Onsager's bound for 52 ions in a round harmonic trap

52 classical point ions move in three dimensions: 12 of kind A (charge q = 1, stiffness s = 1) and 40 of kind B (charge q = 1, stiffness s = 4). A pair at distance r has the energy qq′/r, and the trap gives each particle qsρ²/2, where ρ is its distance from the centre. Enclose the lowest energy E₀.

Bounds are rounded outwards (lower ones down, upper ones up). Percentage gaps come from the printed bounds.

Onsager's idea is to smear each charge over a ball of radius a. By Newton's theorem that can only lower the repulsions, and it adds the self-energy 3q²/(5a). The result is a charged fluid, whose energy is convex in its density, so it can't lie below the fluid's equilibrium.

The fluid. A layer that encloses the charge y balances at ρ³ = y/s, and adds (3/2)(sy²)^(1/3) per unit charge, whose integral is 0.9(sy⁵)^(1/3). Stiffer kinds lie inside, with empty gaps between them.
kind | y | ρ | energy
B | 0 to 40 | 0 to 2.154 | 668.39
A | 40 to 52 | 3.42 to 3.733 | 230.94
The total is 899.33.

Smearing also raises a particle's trap energy by (3/10)qsa². The two costs are least at a³ = q/s, when the ball has the fluid's density, and then total 0.9q²/a. The table uses the unrounded a.
kind | a | cost each | cost in all
A | 1 | 0.9 | 10.80
B | 0.63 | 1.42866 | 57.15
Subtracting 67.95 gives E₀ ≥ 831.38.

The best of 300 numerical descents gives 831.38 ≤ E₀ ≤ 836.97. Its particles lie at these ρ:
kind | fluid | crystal | 2a | median distance to the nearest particle of any kind
A | 3.42–3.73 | 12 at 3.53 | 2.00 | 1.99
B | 0.00–2.15 | 6 at 0.75–0.77, 34 at 1.63–1.77 | 1.26 | 1.02

Overlapping balls account for 3.1% of the gap (uncertified, from unrounded values): 130 BB pairs within 1.26, the closest at 0.97. The rest is the smeared crystal's energy above the fluid's. Relative to the correlation energy, 62.36, by which the crystal undercuts the 899.33 of the fluid, the gap is 9.0%. Other shapes, each at its best size, do no better:
smearing | lower bound | gap
hollow spheres | 827.99 | 14%
Gaussian clouds | 829.07 | 13%
balls of one radius, 0.671 | 829.60 | 12%

By the virial theorem the trap holds a third of E₀, so in any ground state its energy is between 277.12 and 278.99.